# Anderson's bound from overlapping clusters, with boundary terms: 6 electrons in 4 orbitals of [HS···H···H]⁻ with H1 1.33 Å from S and 2.07 Å from H4

The reacting complex [HS···H···H]⁻, with H1 1.33 Å from S and 2.07 Å from H4, in a straight line. We keep 6 electrons in 4 atom-centred combinations of RHF/cc-pVDZ orbitals, and freeze the other 14. They are 1 = s(H1), 2 = sp(S→H1), 3 = p(S), 4 = s(H4). Only the Coulomb integrals (pp|qq) and the larger exchange integrals (pq|pq) are kept, and the mean field of the others is included in h.

H = Σ h_pq E_pq + ½ Σ (pq|rs) (E_pq E_rs − δ_qr E_ps), where E_pq = a†_p↑ a_q↑ + a†_p↓ a_q↓. It is defined by these rounded integrals, in units of 5 millihartree, with h_pq = h_qp and (pq|rs) = (qp|rs) = (rs|pq). Any others are zero.
h11 = −378, h22 = −409, h33 = −354, h44 = −246, h12 = −66, h14 = −15, h24 = 9
(11|11) = 157, (11|22) = 88, (11|33) = 63, (11|44) = 53, (22|22) = 122, (22|33) = 91, (22|44) = 35, (33|33) = 92, (33|44) = 31, (44|44) = 103
(23|23) = 9

Proved bounds are rounded outwards, and the gaps between them come from the printed numbers. Means, estimates and other approximate numbers below are rounded one at a time, so a list of them can miss its exact total in the last digit, and one that shows as zero may just be small. The bounds and gains that are used to compare choices come from unrounded coefficients, so a proof with rounded ones can differ from them. Choices that are combined are tuned again together, so their gains do not simply add.

The aim is to bound the lowest energy E of 6 electrons from below. If H is a sum of terms H_c on small clusters, and each has the lowest level e_c, then every H_c − e_c is a sum of squares, and E ≥ Σ e_c. Let z1 = E_11 − 1 be the excess of electrons in orbital 1, S1 its spin, T12 = E_12 + E_21 a hop and P12 = (E_12² + E_21²)/2 a pair hop, and so on.

## A trial state

For an upper bound use a Gutzwiller state ψ. Start from the determinant with these molecular orbitals, given as unnormalized combinations of orbitals 1 to 4:
two electrons in each of (4, 5, 0, 0), (0, 0, 1, 0) and (1, 0, 0, 5)
Expand it in occupations of the original orbitals, and multiply each term by g_p for every doubly occupied p, with g = (0.8, 0.8, 1, 0.6).
Summing exactly over its determinants gives ⟨z⟩ ≈ (−0.12, 0.22, 1.00, 0.90) and E ≤ −1225.54.

## Making H short-ranged

Choose a few clusters so that every hop and exchange integral lies in one, preferring those whose couplings are strong and share an orbital: A = {1, 2, 3} and B = {1, 2, 4}. We allow at most four clusters of three orbitals, and stop sooner if an extra one would add little in that respect.
In terms of the z, H has the constant −1030.5, the linear terms −95.5 z1 − 138.5 z2 − 127.5 z3 − 75.5 z4, and the repulsion ½ Σ J_pq z_p z_q, with J_pq = (pp|qq) − ½ (pq|pq) for p ≠ q and J_pp = (pp|pp). An exchange integral also contributes (pq|pq)(P_pq − 2 S_p·S_q). The repulsion reaches beyond the clusters, so split it into a part that fits inside them and a long-ranged part W(z) that is a sum of squares when the charges add up to zero. The more is kept inside, the less is lost with W. Tuned numerically for clusters that share each term equally, and rounded, the part inside is
26.4 z1² + 11.8 z2² − 34 z3² + 39.7 z4² − 10.5 z1 z2 − 13.7 z1 z3 − 10.7 z1 z4 − 8.8 z2 z3 − 22 z2 z4
Exact elimination shows that the rest, W, is nonnegative for charges that add up to zero. So W(z − m) ≥ 0 for m = (−0.1, 0.2, 1, 0.9), which is near ⟨z⟩ and has the same sum as z. Dropping that square leaves W(z) − W(z − m), which has at most a constant and terms that are linear in z. Since Σ z = 2, we can also take a tuned chemical potential μ = 72.6 from every linear term and put it in the constant, which matters because the number of electrons in a cluster is not fixed. Then
H ≥ −1019.194 − 24.79 z1 − 54.67 z2 − 0.81 z3 − 90.83 z4 + 26.4 z1² + 11.8 z2² − 34 z3² + 39.7 z4² − 10.5 z1 z2 − 13.7 z1 z3 − 10.7 z1 z4 − 8.8 z2 z3 − 22 z2 z4 − 66 T12 − 15 T14 − 18 S2·S3 + 9 P23 + 9 T24

## Equal shares

Divide each term about equally among the clusters that contain it:
HA = −12.4 z1 − 27.3 z2 − 0.81 z3 + 13.2 z1² + 5.9 z2² − 34 z3² − 5.3 z1 z2 − 33 T12 − 13.7 z1 z3 − 8.8 z2 z3 − 18 S2·S3 + 9 P23
HB = −12.39 z1 − 27.37 z2 − 90.83 z4 + 13.2 z1² + 5.9 z2² + 39.7 z4² − 5.2 z1 z2 − 33 T12 − 10.7 z1 z4 − 15 T14 − 22 z2 z4 + 9 T24

| cluster | lowest level, rounded down, with its three best numbers of electrons |
| --- | --- |
| A | −90.33 with 2 (singlet); −90.49 with 4 (singlet); −90.48 with 5 (doublet) |
| B | −118.15 with 4 (singlet); −118.16 with 5 (doublet); −109.69 with 6 (singlet) |

So E ≥ −1019.194 − 90.49 − 118.16 = −1227.844.

## Where the clusters disagree

The bound can be low because we dropped a square, or because the separate ground states of the clusters fail to fit together into one state of all the electrons. To fit, they must at least agree about the orbitals that they share. We compare seven types of operator on those orbitals: charges, squared charges, products of charges, hops, spin couplings, pair hops and hops times charges, by which we mean (z_p + z_q) T_pq. Here are the means in those ground states, for up to three operators of each type, on which they differ most.

| operator | in each cluster | in ψ |
| --- | --- | --- |
| z1 | −0.09 in A, 0.30 in B | −0.12 |
| z2 | 0.10 in A, 0.74 in B | 0.22 |
| z1² | 0.42 in A, 0.30 in B | 0.41 |
| z2² | 0.42 in A, 0.74 in B | 0.43 |
| z1 z2 | −0.41 in A, 0.03 in B | −0.37 |
| T12 | 1.95 in A, 0.86 in B | 1.83 |
| S1·S2 | −0.43 in A, 0.00 in B | −0.40 |
| P12 | 0.41 in A, 0.00 in B | 0.34 |
| (z1 + z2) T12 | 0.00 in A, 0.86 in B | 0.09 |

Adding x times an operator to one cluster and taking it from another leaves the sum unchanged. To first order it raises the bound by x times the difference of the means, so it should be added where its mean is larger. But that holds only until another level of a cluster becomes its lowest, which can be almost at once, as tuning μ tends to leave two levels nearly tied. So the means are only a guide. Even operators that aren't in H can be moved.

Here is the bound when some types of operator may be moved in the best way, with μ and the split of the repulsion tuned again each time (computed, not proved). With exactly equal shares it is about −1227.74, and all the types together would give about −1225.74. To find which of them matter, add them one at a time, best first. Stop at four, or once all the rest would gain less than 1 millihartree or 8% of the remaining gap to the upper bound. Besides rounding, two things can make a proof fall short of these bounds: its tuning favours small coefficients, and leaves W a safety margin.

Alone: charges, −1225.74; squared charges, −1227.53; products of charges, −1227.57; hops, −1227.38; spin couplings, −1227.53; pair hops, −1227.69; hops times charges, −1227.71. Take the charges.

## A second bound

Tuned again for that choice, and rounded, the part inside is
14.6 z1² + 15.8 z2² + 61.6 z4² − 21.1 z1 z2 − 42.2 z1 z3 − 0.7 z1 z4
Exact elimination shows that the new W is also nonnegative for charges that add up to zero. With the same m, and μ = 65.2,
H ≥ −974.331 + 1.87 z1 − 78.53 z2 − 66.02 z3 − 126.25 z4 + 14.6 z1² + 15.8 z2² + 61.6 z4² − 21.1 z1 z2 − 42.2 z1 z3 − 0.7 z1 z4 − 66 T12 − 15 T14 − 18 S2·S3 + 9 P23 + 9 T24

Letting the charges move, and rounding, gives
HA = 22.3 z1 − 39.3 z2 − 66.02 z3 + 7.3 z1² + 7.9 z2² − 10.6 z1 z2 − 33 T12 − 42.2 z1 z3 − 18 S2·S3 + 9 P23
HB = −20.43 z1 − 39.23 z2 − 126.25 z4 + 7.3 z1² + 7.9 z2² + 61.6 z4² − 10.5 z1 z2 − 33 T12 − 0.7 z1 z4 − 15 T14 + 9 T24

| cluster | lowest level, rounded down, with its three best numbers of electrons |
| --- | --- |
| A | −122.31 with 4 (singlet); −122.34 with 5 (doublet); −120.62 with 6 (singlet) |
| B | −129.13 with 4 (singlet); −125.65 with 5 (doublet); −120.31 with 6 (singlet) |

So E ≥ −974.331 − 122.34 − 129.13 = −1225.801.

The lower bound is at most 0.27 below the upper bound. Evaluating each nonnegative part in ψ shows where that slack lies.

| part | slack |
| --- | --- |
| the dropped square W(z − m) | 0.01 |
| cluster A, above its lowest level | 0.13 |
| cluster B, above its lowest level | 0.11 |
| rounding of the total and of the rows above | 0.02 |

## Result

So, rounding outwards, −1225.81 ≤ E ≤ −1225.54 is proved for this Hamiltonian. The window is 0.27 wide (about 1.4 millihartree). Diagonalizing in floating point gives E ≈ −1225.74, which isn't part of the proof.

# The same method for 6 electrons in 4 orbitals of [HS···H···H]⁻ with H1 1.44 Å from S and 1.17 Å from H4

The reacting complex [HS···H···H]⁻, with H1 1.44 Å from S and 1.17 Å from H4, in a straight line. We keep 6 electrons in 4 atom-centred combinations of RHF/cc-pVDZ orbitals, and freeze the other 14. They are 1 = s(H1), 2 = sp(S→H1), 3 = p(S), 4 = s(H4). Only the Coulomb integrals (pp|qq) and the larger exchange integrals (pq|pq) are kept, and the mean field of the others is included in h.

H = Σ h_pq E_pq + ½ Σ (pq|rs) (E_pq E_rs − δ_qr E_ps), where E_pq = a†_p↑ a_q↑ + a†_p↓ a_q↓. It is defined by these rounded integrals, in units of 5 millihartree, with h_pq = h_qp and (pq|rs) = (qp|rs) = (rs|pq). Any others are zero.
h11 = −401, h22 = −420, h33 = −360, h44 = −295, h12 = −64, h14 = −40, h24 = 11
(11|11) = 164, (11|22) = 85, (11|33) = 62, (11|44) = 77, (22|22) = 118, (22|33) = 89, (22|44) = 45, (33|33) = 90, (33|44) = 37, (44|44) = 122
(23|23) = 9

The aim is to bound the lowest energy E of 6 electrons from below.

## A trial state

For an upper bound use a Gutzwiller state ψ. Start from the determinant with these molecular orbitals, given as unnormalized combinations of orbitals 1 to 4:
two electrons in each of (11, 20, 0, −2), (0, 0, 1, 0) and (4, −1, 0, 10)
Expand it in occupations of the original orbitals, and multiply each term by g_p for every doubly occupied p, with g = (0.9, 0.8, 1, 0.65).
Summing exactly over its determinants gives ⟨z⟩ ≈ (−0.08, 0.51, 1.00, 0.57) and E ≤ −1303.13.

## Making H short-ranged

Choose a few clusters so that every hop and exchange integral lies in one, preferring those whose couplings are strong and share an orbital: A = {1, 2, 3} and B = {1, 2, 4}. We allow at most four clusters of three orbitals, and stop sooner if an extra one would add little in that respect.
In terms of the z, H has the constant −1085.5, the linear terms −95 z1 − 146.5 z2 − 131.5 z3 − 75 z4, and the repulsion ½ Σ J_pq z_p z_q, with J_pq = (pp|qq) − ½ (pq|pq) for p ≠ q and J_pp = (pp|pp). An exchange integral also contributes (pq|pq)(P_pq − 2 S_p·S_q). The repulsion reaches beyond the clusters, so split it into a part that fits inside them and a long-ranged part W(z) that is a sum of squares when the charges add up to zero. Tuned numerically for clusters that share each term equally, and rounded, the part inside is
19.2 z1² − 34.8 z3² + 30 z4² − 31.5 z1 z2 − z1 z3 − 16.6 z1 z4 − 10.4 z2 z3 − 41.1 z2 z4
Exact elimination shows that the rest, W, is nonnegative for charges that add up to zero. So W(z − m) ≥ 0 for m = (−0.1, 0.5, 1, 0.6), which is near ⟨z⟩ and has the same sum as z. Dropping that square leaves W(z) − W(z − m), which has at most a constant and terms that are linear in z. Since Σ z = 2, we can also take a tuned chemical potential μ = 96.1 from every linear term and put it in the constant, which matters because the number of electrons in a cluster is not fixed. Then
H ≥ −1077.377 − 26.25 z1 − 48.69 z2 − 4.65 z3 − 63.21 z4 + 19.2 z1² − 34.8 z3² + 30 z4² − 31.5 z1 z2 − z1 z3 − 16.6 z1 z4 − 10.4 z2 z3 − 41.1 z2 z4 − 64 T12 − 40 T14 − 18 S2·S3 + 9 P23 + 11 T24

## Equal shares

Divide each term about equally among the clusters that contain it:
HA = −13.1 z1 − 24.3 z2 − 4.65 z3 + 9.6 z1² − 34.8 z3² − 15.8 z1 z2 − 32 T12 − z1 z3 − 10.4 z2 z3 − 18 S2·S3 + 9 P23
HB = −13.15 z1 − 24.39 z2 − 63.21 z4 + 9.6 z1² + 30 z4² − 15.7 z1 z2 − 32 T12 − 16.6 z1 z4 − 40 T14 − 41.1 z2 z4 + 11 T24

| cluster | lowest level, rounded down, with its three best numbers of electrons |
| --- | --- |
| A | −94.48 with 4 (singlet); −94.44 with 5 (doublet); −94.45 with 6 (singlet) |
| B | −134.6 with 4 (singlet); −133.7 with 5 (doublet); −134.55 with 6 (singlet) |

So E ≥ −1077.377 − 94.48 − 134.6 = −1306.457.

## Where the clusters disagree

The bound can be low because we dropped a square, or because the separate ground states of the clusters fail to fit together into one state of all the electrons. Here are the means in those ground states, for up to three operators of each type, on which they differ most.

| operator | in each cluster | in ψ |
| --- | --- | --- |
| z2 | 0.21 in A, 0.58 in B | 0.51 |
| z1² | 0.44 in A, 0.48 in B | 0.45 |
| z2² | 0.44 in A, 0.64 in B | 0.59 |
| z1 z2 | −0.43 in A, −0.34 in B | −0.28 |
| T12 | 1.91 in A, 1.41 in B | 1.45 |
| S1·S2 | −0.42 in A, −0.20 in B | −0.22 |
| P12 | 0.39 in A, 0.20 in B | 0.21 |
| (z1 + z2) T12 | 0.00 in A, 0.32 in B | 0.35 |

Here is the bound when some types of operator may be moved in the best way, with μ and the split of the repulsion tuned again each time (computed, not proved). With exactly equal shares it is about −1306.39, and all the types together would give about −1303.22.

Alone: charges, −1303.23; squared charges, −1305.41; products of charges, −1305.61; hops, −1305.20; spin couplings, −1305.42; pair hops, −1306.23; hops times charges, −1306.39. Take the charges.

## A second bound

Tuned again for that choice, and rounded, the part inside is
6.9 z1² + 26.3 z2² + 48.6 z4² − 22.7 z1 z2 − 37.7 z1 z3 − 10.4 z1 z4 + 27 z2 z3
Exact elimination shows that the new W is also nonnegative for charges that add up to zero. With the same m, and μ = 99.4,
H ≥ −988.941 − 3.43 z1 − 139.47 z2 − 99.92 z3 − 108.76 z4 + 6.9 z1² + 26.3 z2² + 48.6 z4² − 22.7 z1 z2 − 37.7 z1 z3 − 10.4 z1 z4 + 27 z2 z3 − 64 T12 − 40 T14 − 18 S2·S3 + 9 P23 + 11 T24

Letting the charges move, and rounding, gives
HA = 25 z1 − 78.4 z2 − 99.92 z3 + 3.5 z1² + 13.2 z2² − 11.3 z1 z2 − 32 T12 − 37.7 z1 z3 + 27 z2 z3 − 18 S2·S3 + 9 P23
HB = −28.43 z1 − 61.07 z2 − 108.76 z4 + 3.4 z1² + 13.1 z2² + 48.6 z4² − 11.4 z1 z2 − 32 T12 − 10.4 z1 z4 − 40 T14 + 11 T24

| cluster | lowest level, rounded down, with its three best numbers of electrons |
| --- | --- |
| A | −158.8 with 4 (singlet); −158.76 with 5 (doublet); −158.62 with 6 (singlet) |
| B | −155.58 with 4 (singlet); −155.61 with 5 (doublet); −154.96 with 6 (singlet) |

So E ≥ −988.941 − 158.8 − 155.61 = −1303.351.

The lower bound is at most 0.23 below the upper bound.

| part | slack |
| --- | --- |
| the dropped square W(z − m) | 0.05 |
| cluster A, above its lowest level | 0.06 |
| cluster B, above its lowest level | 0.10 |
| rounding of the total and of the rows above | 0.02 |

## Result

So, rounding outwards, −1303.36 ≤ E ≤ −1303.13 is proved for this Hamiltonian. The window is 0.23 wide (about 1.1 millihartree). Diagonalizing in floating point gives E ≈ −1303.22, which isn't part of the proof.

# The same method for 6 electrons in 4 orbitals of [HS···H···H]⁻ with H1 1.56 Å from S and 1.01 Å from H4

The reacting complex [HS···H···H]⁻, with H1 1.56 Å from S and 1.01 Å from H4, in a straight line. We keep 6 electrons in 4 atom-centred combinations of RHF/cc-pVDZ orbitals, and freeze the other 14. They are 1 = s(H1), 2 = sp(S→H1), 3 = p(S), 4 = s(H4). Only the Coulomb integrals (pp|qq) and the larger exchange integrals (pq|pq) are kept, and the mean field of the others is included in h.

H = Σ h_pq E_pq + ½ Σ (pq|rs) (E_pq E_rs − δ_qr E_ps), where E_pq = a†_p↑ a_q↑ + a†_p↓ a_q↓. It is defined by these rounded integrals, in units of 5 millihartree, with h_pq = h_qp and (pq|rs) = (qp|rs) = (rs|pq). Any others are zero.
h11 = −396, h22 = −415, h33 = −357, h44 = −302, h12 = −57, h14 = −50, h24 = 11
(11|11) = 166, (11|22) = 81, (11|33) = 59, (11|44) = 84, (22|22) = 114, (22|33) = 87, (22|44) = 45, (33|33) = 90, (33|44) = 38, (44|44) = 131
(23|23) = 9

The aim is to bound the lowest energy E of 6 electrons from below.

## A trial state

For an upper bound use a Gutzwiller state ψ. Start from the determinant with these molecular orbitals, given as unnormalized combinations of orbitals 1 to 4:
two electrons in each of (8, 20, 0, −3), (0, 0, 1, 0) and (10, −1, 0, 20)
Expand it in occupations of the original orbitals, and multiply each term by g_p for every doubly occupied p, with g = (0.9, 0.8, 1, 0.65).
Summing exactly over its determinants gives ⟨z⟩ ≈ (−0.11, 0.66, 1.00, 0.45) and E ≤ −1302.97.

## Making H short-ranged

Choose a few clusters so that every hop and exchange integral lies in one, preferring those whose couplings are strong and share an orbital: A = {1, 2, 3} and B = {1, 2, 4}. We allow at most four clusters of three orbitals, and stop sooner if an extra one would add little in that respect.
In terms of the z, H has the constant −1080.5, the linear terms −89 z1 − 149.5 z2 − 132.5 z3 − 69.5 z4, and the repulsion ½ Σ J_pq z_p z_q, with J_pq = (pp|qq) − ½ (pq|pq) for p ≠ q and J_pp = (pp|pp). An exchange integral also contributes (pq|pq)(P_pq − 2 S_p·S_q). The repulsion reaches beyond the clusters, so split it into a part that fits inside them and a long-ranged part W(z) that is a sum of squares when the charges add up to zero. Tuned numerically for clusters that share each term equally, and rounded, the part inside is
17.9 z1² − 2.4 z2² − 29.9 z3² + 23.8 z4² − 36.1 z1 z2 + 5.6 z1 z3 − 22.6 z1 z4 − 8.4 z2 z3 − 50.9 z2 z4
Exact elimination shows that the rest, W, is nonnegative for charges that add up to zero. So W(z − m) ≥ 0 for m = (−0.1, 0.7, 1, 0.4), which is near ⟨z⟩ and has the same sum as z. Dropping that square leaves W(z) − W(z − m), which has at most a constant and terms that are linear in z. Since Σ z = 2, we can also take a tuned chemical potential μ = 100.1 from every linear term and put it in the constant, which matters because the number of electrons in a cluster is not fixed. Then
H ≥ −1079.51 − 24.11 z1 − 48.89 z2 − 9.31 z3 − 41.77 z4 + 17.9 z1² − 2.4 z2² − 29.9 z3² + 23.8 z4² − 36.1 z1 z2 + 5.6 z1 z3 − 22.6 z1 z4 − 8.4 z2 z3 − 50.9 z2 z4 − 57 T12 − 50 T14 − 18 S2·S3 + 9 P23 + 11 T24

## Equal shares

Divide each term about equally among the clusters that contain it:
HA = −12.1 z1 − 24.4 z2 − 9.31 z3 + 8.9 z1² − 1.2 z2² − 29.9 z3² − 18.1 z1 z2 − 28.5 T12 + 5.6 z1 z3 − 8.4 z2 z3 − 18 S2·S3 + 9 P23
HB = −12.01 z1 − 24.49 z2 − 41.77 z4 + 9 z1² − 1.2 z2² + 23.8 z4² − 18 z1 z2 − 28.5 T12 − 22.6 z1 z4 − 50 T14 − 50.9 z2 z4 + 11 T24

| cluster | lowest level, rounded down, with its three best numbers of electrons |
| --- | --- |
| A | −88.82 with 4 (singlet); −88.83 with 5 (doublet); −88.91 with 6 (singlet) |
| B | −138.37 with 4 (singlet); −135.84 with 5 (doublet); −138.17 with 6 (singlet) |

So E ≥ −1079.51 − 88.91 − 138.37 = −1306.79.

## Where the clusters disagree

The bound can be low because we dropped a square, or because the separate ground states of the clusters fail to fit together into one state of all the electrons. Here are the means in those ground states, for up to three operators of each type, on which they differ most.

| operator | in each cluster | in ψ |
| --- | --- | --- |
| z1 | 1.00 in A, −0.16 in B | −0.11 |
| z2 | 1.00 in A, 0.70 in B | 0.66 |
| z1² | 1.00 in A, 0.47 in B | 0.44 |
| z2² | 1.00 in A, 0.73 in B | 0.70 |
| z1 z2 | 1.00 in A, −0.29 in B | −0.26 |
| T12 | 0.00 in A, 1.17 in B | 1.22 |
| S1·S2 | 0.00 in A, −0.13 in B | −0.15 |
| P12 | 0.00 in A, 0.13 in B | 0.14 |
| (z1 + z2) T12 | 0.00 in A, 0.38 in B | 0.39 |

Here is the bound when some types of operator may be moved in the best way, with μ and the split of the repulsion tuned again each time (computed, not proved). With exactly equal shares it is about −1306.67, and all the types together would give about −1303.03.

Alone: charges, −1303.04; squared charges, −1304.87; products of charges, −1305.29; hops, −1304.91; spin couplings, −1305.08; pair hops, −1306.41; hops times charges, −1306.67. Take the charges.

## A second bound

Tuned again for that choice, and rounded, the part inside is
4.7 z1² + 32.8 z2² + 44.6 z4² − 21.3 z1 z2 − 36.2 z1 z3 − 15.1 z1 z4 + 40.9 z2 z3
Exact elimination shows that the new W is also nonnegative for charges that add up to zero. With the same m, and μ = 104.7,
H ≥ −968.36 − 2.91 z1 − 170.95 z2 − 112.4 z3 − 97.89 z4 + 4.7 z1² + 32.8 z2² + 44.6 z4² − 21.3 z1 z2 − 36.2 z1 z3 − 15.1 z1 z4 + 40.9 z2 z3 − 57 T12 − 50 T14 − 18 S2·S3 + 9 P23 + 11 T24

Letting the charges move, and rounding, gives
HA = 29.2 z1 − 99.8 z2 − 112.4 z3 + 2.4 z1² + 16.4 z2² − 10.7 z1 z2 − 28.5 T12 − 36.2 z1 z3 + 40.9 z2 z3 − 18 S2·S3 + 9 P23
HB = −32.11 z1 − 71.15 z2 − 97.89 z4 + 2.3 z1² + 16.4 z2² + 44.6 z4² − 10.6 z1 z2 − 28.5 T12 − 15.1 z1 z4 − 50 T14 + 11 T24

| cluster | lowest level, rounded down, with its three best numbers of electrons |
| --- | --- |
| A | −170.12 with 4 (singlet); −170.18 with 5 (doublet); −170.2 with 6 (singlet) |
| B | −164.61 with 4 (singlet); −164.58 with 5 (doublet); −163.55 with 6 (singlet) |

So E ≥ −968.36 − 170.2 − 164.61 = −1303.17.

The lower bound is at most 0.20 below the upper bound.

| part | slack |
| --- | --- |
| the dropped square W(z − m) | 0.07 |
| cluster A, above its lowest level | 0.08 |
| cluster B, above its lowest level | 0.05 |

## Result

So −1303.17 ≤ E ≤ −1302.97 is proved for this Hamiltonian. The window is 0.20 wide (about 1.0 millihartree). Diagonalizing in floating point gives E ≈ −1303.03, which isn't part of the proof.

# The same method for 8 electrons in 6 orbitals of the molecule O=COC=S

The molecule C₂H₂O₂S (SMILES O=COC=S, with its heavy atoms numbered from the left). It lies in the xy plane. Bond lengths in Å: O1–C2 1.19; O3–C4 1.35. We keep 8 electrons in 6 atom-centred combinations of RHF/6-31G orbitals, and freeze the other 38. They are 1 = sp(O3→C4), 2 = sp(C4→O3), 3 = pz(O3), 4 = pz(O1), 5 = pz(C2), 6 = p(O1). Only the Coulomb integrals (pp|qq) and the larger exchange integrals (pq|pq) are kept, and the mean field of the others is included in h. Off-diagonal elements of h that are smaller than 30 millihartree are dropped.

H = Σ h_pq E_pq + ½ Σ (pq|rs) (E_pq E_rs − δ_qr E_ps), where E_pq = a†_p↑ a_q↑ + a†_p↓ a_q↓. It is defined by these rounded integrals, in units of 10 millihartree, with h_pq = h_qp and (pq|rs) = (qp|rs) = (rs|pq). Any others are zero.
h11 = −402, h22 = −273, h33 = −356, h44 = −336, h55 = −284, h66 = −339, h12 = −54, h35 = −13, h45 = −18
(11|11) = 107, (11|22) = 55, (11|33) = 77, (11|44) = 22, (11|55) = 33, (11|66) = 24, (22|22) = 77, (22|33) = 44, (22|44) = 20, (22|55) = 24, (22|66) = 20, (33|33) = 75, (33|44) = 22, (33|55) = 33, (33|66) = 23, (44|44) = 82, (44|55) = 37, (44|66) = 70, (55|55) = 65, (55|66) = 37, (66|66) = 74
(13|13) = 8, (46|46) = 4

The aim is to bound the lowest energy E of 8 electrons from below.

## A trial state

For an upper bound use a Gutzwiller state ψ. Start from the determinant with these molecular orbitals, given as unnormalized combinations of orbitals 1 to 6:
two electrons in each of (4, 3, 0, 0, 0, 0), (0, 0, 20, −1, 3, 0), (0, 0, 0, 20, 9, 0) and (0, 0, 0, 0, 0, 1)
Expand it in occupations of the original orbitals, and multiply each term by g_p for every doubly occupied p, with g = (0.85, 0.85, 0.65, 0.45, 0.95, 1).
Summing exactly over its determinants gives ⟨z⟩ ≈ (0.24, −0.24, 0.92, 0.28, −0.20, 1.00) and E ≤ −1734.71.

## Making H short-ranged

Choose a few clusters so that every hop and exchange integral lies in one, preferring those whose couplings are strong and share an orbital: A = {1, 2, 3}, B = {1, 3, 5}, C = {3, 4, 5} and D = {4, 5, 6}. We allow at most four clusters of three orbitals, and stop sooner if an extra one would add little in that respect.
In terms of the z, H has the constant −1455, the linear terms −141.5 z1 − 71.5 z2 − 123.5 z3 − 126 z4 − 87.5 z5 − 130 z6, and the repulsion ½ Σ J_pq z_p z_q, with J_pq = (pp|qq) − ½ (pq|pq) for p ≠ q and J_pp = (pp|pp). An exchange integral also contributes (pq|pq)(P_pq − 2 S_p·S_q). The repulsion reaches beyond the clusters, so split it into a part that fits inside them and a long-ranged part W(z) that is a sum of squares when the charges add up to zero. Tuned numerically for clusters that share each term equally, and rounded, the part inside is
2.6 z1² + 21.1 z2² − 0.1 z3² + 6.6 z4² + 19.3 z5² + 3.6 z6² − 7.8 z1 z2 − 14.4 z1 z3 − 7.2 z1 z5 − 9 z2 z3 − 0.4 z3 z4 − 2 z3 z5 − 1.1 z4 z5 + 2 z4 z6 + 0.3 z5 z6
Exact elimination shows that the rest, W, is nonnegative for charges that add up to zero. So W(z − m) ≥ 0 for m = (0.2, −0.2, 0.9, 0.3, −0.2, 1), which is near ⟨z⟩ and has the same sum as z. Dropping that square leaves W(z) − W(z − m), which has at most a constant and terms that are linear in z. Since Σ z = 2, we can also take a tuned chemical potential μ = −25 from every linear term and put it in the constant, which matters because the number of electrons in a cluster is not fixed. Then
H ≥ −1609.786 − 7.48 z1 + 28 z2 − 1.22 z3 − 1.42 z4 + 15.09 z5 − 4.24 z6 + 2.6 z1² + 21.1 z2² − 0.1 z3² + 6.6 z4² + 19.3 z5² + 3.6 z6² − 7.8 z1 z2 − 14.4 z1 z3 − 7.2 z1 z5 − 9 z2 z3 − 0.4 z3 z4 − 2 z3 z5 − 1.1 z4 z5 + 2 z4 z6 + 0.3 z5 z6 − 54 T12 − 16 S1·S3 + 8 P13 − 13 T35 − 18 T45 − 8 S4·S6 + 4 P46

## Equal shares

Divide each term about equally among the clusters that contain it:
HA = −3.7 z1 + 28 z2 − 0.4 z3 + 1.3 z1² + 21.1 z2² − 7.8 z1 z2 − 54 T12 − 7.2 z1 z3 − 8 S1·S3 + 4 P13 − 9 z2 z3
HB = −3.78 z1 − 0.4 z3 + 5 z5 + 1.3 z1² + 6.4 z5² − 7.2 z1 z3 − 8 S1·S3 + 4 P13 − 7.2 z1 z5 − z3 z5 − 6.5 T35
HC = −0.42 z3 − 0.7 z4 + 5 z5 − 0.1 z3² + 3.3 z4² + 6.4 z5² − 0.4 z3 z4 − z3 z5 − 6.5 T35 − 0.6 z4 z5 − 9 T45
HD = −0.72 z4 + 5.09 z5 − 4.24 z6 + 3.3 z4² + 6.5 z5² + 3.6 z6² − 0.5 z4 z5 − 9 T45 + 2 z4 z6 − 8 S4·S6 + 4 P46 + 0.3 z5 z6

| cluster | lowest level, rounded down, with its three best numbers of electrons |
| --- | --- |
| A | −97.47 with 2 (singlet); −97.48 with 3 (doublet); −97.45 with 4 (singlet) |
| B | −10.92 with 3 (doublet); −12.95 with 4 (singlet); −12.96 with 5 (doublet) |
| C | −17.65 with 2 (singlet); −18.13 with 3 (doublet); −18.19 with 4 (singlet) |
| D | −7.58 with 2 (triplet); −14.49 with 3 (doublet); −14.53 with 4 (singlet) |

So E ≥ −1609.786 − 97.48 − 12.96 − 18.19 − 14.53 = −1752.946.

## Where the clusters disagree

The bound can be low because we dropped a square, or because the separate ground states of the clusters fail to fit together into one state of all the electrons. Here are the means in those ground states, for up to three operators of each type, on which they differ most.

| operator | in each cluster | in ψ |
| --- | --- | --- |
| z1 | 0.22 in A, 1.00 in B | 0.24 |
| z3 | 0.00 in A, 0.84 in B, 0.75 in C | 0.92 |
| z5 | 0.16 in B, −0.13 in C, −0.12 in D | −0.20 |
| z1² | 0.46 in A, 1.00 in B | 0.46 |
| z3² | 0.00 in A, 0.84 in B, 0.78 in C | 0.92 |
| z5² | 0.16 in B, 0.42 in C, 0.38 in D | 0.38 |
| z1 z3 | 0.00 in A, 0.84 in B | 0.22 |
| z3 z5 | 0.00 in B, −0.22 in C | −0.24 |
| T35 | 0.74 in B, 1.05 in C | 0.61 |
| S3·S5 | 0.00 in B, −0.12 in C | −0.03 |
| P35 | 0.00 in B, 0.11 in C | 0.03 |
| (z3 + z5) T35 | 0.74 in B, 0.34 in C | 0.29 |
| z4 z5 | −0.32 in C, −0.38 in D | −0.34 |
| T45 | 1.64 in C, 1.91 in D | 1.73 |
| S4·S5 | −0.32 in C, −0.46 in D | −0.43 |
| P45 | 0.26 in C, 0.36 in D | 0.25 |
| (z4 + z5) T45 | 0.21 in C, 0.00 in D | 0.08 |

Here is the bound when some types of operator may be moved in the best way, with μ and the split of the repulsion tuned again each time (computed, not proved). With exactly equal shares it is about −1752.77, and all the types together would give about −1737.15.

Alone: charges, −1737.99; squared charges, −1744.88; products of charges, −1751.88; hops, −1748.78; spin couplings, −1748.69; pair hops, −1751.87; hops times charges, −1751.77. Take the charges.

Adding next: squared charges, −1737.41; products of charges, −1737.78; hops, −1737.95; spin couplings, −1737.80; pair hops, −1737.94; hops times charges, −1737.65. Take the squared charges.

Adding next: products of charges, −1737.23; hops, −1737.34; spin couplings, −1737.23; pair hops, −1737.41; hops times charges, −1737.28. Take the products of charges.

## A second bound

Tuned again for that choice, and rounded, the part inside is
34.5 z1² + 25.4 z2² + 23.3 z3² + 22.6 z4² + 13.5 z5² + 26.8 z6² + 23.2 z1 z2 + 49.5 z1 z3 + 6.4 z1 z5 + 23.4 z2 z3 − 9.9 z3 z4 + 43 z4 z6 + 9.7 z5 z6
Exact elimination shows that the new W is also nonnegative for charges that add up to zero. With the same m, and μ = −11,
H ≥ −1525.661 − 82.83 z1 − 19.64 z2 − 60.39 z3 − 57.25 z4 − 15.48 z5 − 75.06 z6 + 34.5 z1² + 25.4 z2² + 23.3 z3² + 22.6 z4² + 13.5 z5² + 26.8 z6² + 23.2 z1 z2 + 49.5 z1 z3 + 6.4 z1 z5 + 23.4 z2 z3 − 9.9 z3 z4 + 43 z4 z6 + 9.7 z5 z6 − 54 T12 − 16 S1·S3 + 8 P13 − 13 T35 − 18 T45 − 8 S4·S6 + 4 P46

Letting the charges, squared charges and products of charges move, and rounding, gives
HA = −86.1 z1 − 19.64 z2 − 18 z3 + 34.3 z1² + 25.4 z2² + 8.2 z3² + 23.2 z1 z2 − 54 T12 + 53.5 z1 z3 − 8 S1·S3 + 4 P13 + 23.4 z2 z3
HB = 3.27 z1 − 27.9 z3 − 2.4 z5 + 0.2 z1² + 7.8 z3² + 6.5 z5² − 4 z1 z3 − 8 S1·S3 + 4 P13 + 6.4 z1 z5 + 0.1 z3 z5 − 6.5 T35
HC = −14.49 z3 + 3.2 z4 + 3 z5 + 7.3 z3² + 9.6 z4² + 5.3 z5² − 9.9 z3 z4 − 0.1 z3 z5 − 6.5 T35 − 9 T45
HD = −60.45 z4 − 16.08 z5 − 75.06 z6 + 13 z4² + 1.7 z5² + 26.8 z6² − 9 T45 + 43 z4 z6 − 8 S4·S6 + 4 P46 + 9.7 z5 z6

| cluster | lowest level, rounded down, with its three best numbers of electrons |
| --- | --- |
| A | −93.98 with 2 (singlet); −105.41 with 3 (doublet); −105.43 with 4 (singlet) |
| B | −21.97 with 3 (doublet); −21.87 with 4 (triplet); −21.82 with 5 (doublet) |
| C | −17.43 with 3 (doublet); −22.55 with 4 (singlet); −11.87 with 5 (doublet) |
| D | −61.84 with 4 (singlet); −61.83 with 5 (doublet); −57.39 with 6 (singlet) |

So E ≥ −1525.661 − 105.43 − 21.97 − 22.55 − 61.84 = −1737.451.

The lower bound is at most 2.75 below the upper bound.

| part | slack |
| --- | --- |
| the dropped square W(z − m) | 0.26 |
| cluster A, above its lowest level | 0.28 |
| cluster B, above its lowest level | 2.09 |
| cluster C, above its lowest level | 0.04 |
| cluster D, above its lowest level | 0.05 |
| rounding of the total and of the rows above | 0.03 |

## Result

So, rounding outwards, −1737.46 ≤ E ≤ −1734.71 is proved for this Hamiltonian. The window is 2.75 wide (about 28 millihartree). Diagonalizing in floating point gives E ≈ −1734.95, which isn't part of the proof.